Lowest energy at 10 flux quanta per cell in a square lattice with plane group p4gm

A spinless charge in the infinite plane has H = (−i∇ − A)² + V, with

V = −C₁ − 0.6 C₂
C₁ = cos x cos y
C₂ = sin 2x sin y − sin x sin 2y

Lengths are in units of a/2π and energies of (2πħ/a)²/2m, for a square of side a. Reciprocal vectors G = (h, j) have integer entries, and |G|² = h² + j². The field B = curl A is uniform, and B times the cell's area is 2π × 10. Bound the bottom E₀ of the spectrum.

Bounds are rounded outwards (lower ones down, upper ones up) unless marked ≈, and the factors exp(−X/2) and √(1 − exp(−X)) below are rounded up. Percentages come from the printed numbers.

The cell's area is 4π², so B ≈ 1.5915494, and without V the Landau levels are (2n + 1)B. Term by term V ≥ −(1×1 + 0.6×2) = −2.2, and subdividing the cell proves V ≥ v = −1.01. Hence E₀ ≥ B + v ≥ 0.581. By the diamagnetic inequality, E₀ is also at least its value with no field, which plane waves put above −0.146. To mix the two, let K = (−i∇ − A)² ≥ B and write H = 0.9K + (0.1K + V). The bracket is at least the bottom of −0.1∇² + V, which plane waves put above −0.586. So E₀ ≥ 0.9B − 0.586 ≥ 0.846, better than either.

Let P project on the lowest Landau level. It turns a wave exp(iG·r) into exp(−X/2) times a unitary, with X = |G|²/2B. These are the waves of V and V²:

wave | G² | sum of coefficients' sizes ≤ | X | exp(−X/2) ≤
C₁ | 2 | 1 | 0.6283 | 0.731
C₂ | 5 | 2 | 1.571 | 0.456
C₃ = cos 2x + cos 2y | 4 | 2 | 1.257 | 0.534
C₄ = cos 2x cos 2y | 8 | 1 | 2.513 | 0.285
C₅ = cos 3x cos y + cos x cos 3y | 10 | 2 | 3.142 | 0.208
C₆ = sin 3x sin 2y − sin 2x sin 3y | 13 | 2 | 4.084 | 0.130
C₇ = cos 4x + cos 4y | 16 | 2 | 5.0265 | 0.082
C₈ = cos 3x cos 3y | 18 | 1 | 5.65 | 0.060
C₉ = cos 4x cos 2y + cos 2x cos 4y | 20 | 2 | 6.28 | 0.044

So ‖PVP‖ ≤ 1×0.731 + 1.2×0.456 = 1.2782. Each wave leaks out of the level with amplitude √(1 − exp(−X)), so the squared coupling to higher levels is at most (1×0.684 + 1.2×0.891)² ≤ 3.08. It's also at most ‖PV²P‖, and
V² = 0.43 − 0.18 C₁ − 0.3 C₂ + 0.16 C₃ + 0.25 C₄ + 0.18 C₅ + 0.3 C₆ − 0.09 C₇ − 0.18 C₈ + 0.09 C₉
makes that at most 0.43 + 0.18×0.731 + 0.6×0.456 + 0.32×0.534 + 0.25×0.285 + 0.36×0.208 + 0.6×0.13 + 0.18×0.082 + 0.18×0.06 + 0.18×0.044 ≤ 1.27. The two blocks of H are at least B − 1.2782 ≥ 0.3133 and 3B + v ≥ 3.7646. The 2×2 matrix with that diagonal and squared coupling 1.27 gives E₀ ≥ −0.023, which is no improvement. From above, the level's Gaussian state damps each wave by exp(−X). Centred at (0, 0)π, where C₁ ≈ 1.00 and C₂ ≈ 0, it gives E₀ ≤ 1.059.

The unitaries for (1, 0) and (0, 1) commute up to exp(±2πi × 1/10), so they reduce to 10×10 clock and shift matrices, times phases exp(iθ₁) and exp(iθ₂). Now let P keep N levels. At each θ, Ritz's method gives an upper bound. Any E < (2N + 1)B + v is a lower one if no eigenvalue falls below it on subtracting [PV²P − (PVP)²]/[(2N + 1)B + v − E] (Schur). The best state's energy is stationary in θ, so a grid of half-spacing δ misses it by at most ½Σ|V(G)|(|h| + |j|)²δ² ≈ 7.40δ², an allowance that the lower bounds include.

N | (2N + 1)B + v | E₀ ≥ | E₀ ≤ | width/(B − E₀) | allowance for θ | time
1 | 3.76 | 0.972 | 1.012 | 6.7% | 0.00025 | 0.5 s
2 | 6.95 | 0.988 | 1.000 | 2.0% | 0.00025 | 0.5 s
4 | 13.31 | 0.9913 | 0.9931 | 0.30% | 2.8×10⁻⁵ | 1.4 s
8 | 26.05 | 0.991607 | 0.991641 | 0.0057% | 2.8×10⁻⁵ | 4.6 s

So 0.991607 ≤ E₀ ≤ 0.991641, and the lattice lowers the energy by between 0.599908 and 0.599943. The lowest level's upper bound alone finds 97% of the proved 0.599908. At other fields:

flux quanta | B | E₀ | B − E₀
0 | 0 | [−0.146, −0.145] | [0.145, 0.146]
5 | 0.7958 | [0.351, 0.353] | [0.442, 0.445]
10 | 1.5915494 | [0.991607, 0.991641] | [0.599908, 0.599943]
20 | 3.1831 | [2.437, 2.438] | [0.745, 0.747]